Delsarte–Yudin bounds for 32 particles on the sphere S² with the soft-core repulsion 1/(1 + (r/1.5)⁶)

N = 32 classical particles lie on the unit sphere in ℝ³, and r is the chord between two. The energy E sums 1/(1 + (r/1.5)⁶) over all 496 pairs, and E₀ is its minimum. Particles may coincide.

Bounds are rounded outwards (lower ones down, upper ones up). Gaps and the slack on the trial come from the printed bounds.

Write 1/(1 + (r/1.5)⁶) as f(t), with t = x·y = 1 − r²/2. The zonal polynomials of S² are P₁ = t, P₂ = (3t² − 1)/2, P₃ = (5t³ − 3t)/2, P₄ = (35t⁴ − 30t² + 3)/8, P₅ = (63t⁵ − 70t³ + 15t)/8, … By the addition theorem, each structure factor S_k = 1 + (1/16) Σ_pairs P_k(t) is a sum of squares. For h = Σ c_k P_k,
E = 512 c₀ − 16 h(1) + Σ_pairs (f − h) + 16 Σ_(k≥1) c_k S_k,
so E₀ ≥ 512 c₀ − 16 h(1) if h ≤ f and c₁, c₂, … ≥ 0. Numerically f = 0.597 + 0.520 P₁ − 0.00657 P₂ − 0.114 P₃ − 0.0234 P₄ + 0.0195 P₅ + 0.0105 P₆ + … The negative P₂ term rules out h = f.

Linear programs find h, and interval arithmetic proves h ≤ f. The dual optimum (uncertified) gives a particle w partners at each contact point t, and its first negative S_k shows the least degree worth trying next.
degree | t (w) with w ≥ 0.01 | f(t) | lower bound | next S_k ≤ −0.002 (k ≤ 30) | seconds
1 | −0.417 (22.6), 1 (8.4) | 0.334, 1 | 255.185 | – | 0.03

The best of 300 descents puts the particles on 4 sites, to within r = 0.02: 4 sites holding 8. Pairs of sites lie at t = −1/3 (×6). Its S_k start 0, 0, 18, 8.3, 0, 13. Its verified energy gives 255.185 ≤ E₀ ≤ 256.102. Random positions average 296.06, so the correlation energy (the amount that the upper bound saves) is 39.96. Relative to the correlation energy, the gap is 2.3% at degree 1.

A short certificate is exactly
h = 0.5295 + 0.47 P₁,
with h ≤ f proved on 9 subintervals. It has h(1) = 0.9995 against f(1) = 1, so E₀ ≥ 255.112. Its slack on the trial is 0.990. From unrounded values, the S_k supply under 0.1% of that. The table shares out the rest, assigning the trial's pairs to the nearest local minimum of f − h.
t | P₁ | f | h | pairs | share of slack
−0.418 | −0.418 | 0.3331 | 0.3330 | 384 | 94.3%
1 | 1 | 1.0000 | 0.9995 | 112 | 5.7%

The same h gives E₀ ≥ 0.26475N² − 0.49975N for every N.
N | lower | trial's sites × occupancy | upper
30 | 223.282 | 3×10 | 224.011
31 | 238.93 | 3×8 + 1×7 | 239.95
32 | 255.112 | 4×8 | 256.102
33 | 271.82 | 1×9 + 3×8 | 272.98
34 | 289.05 | 1×12 + 2×11 | 290.17

Must particles come close? If all pairs have r ≥ r₀, h ≤ f is only needed there, and degree 30 gives E ≥ 255.264 for r₀ = 0.05, E ≥ 256.069 for r₀ = 0.1 and E ≥ 261.44 for r₀ = 0.2. The last exceeds the upper bound, so every ground state has a pair with r < 0.2.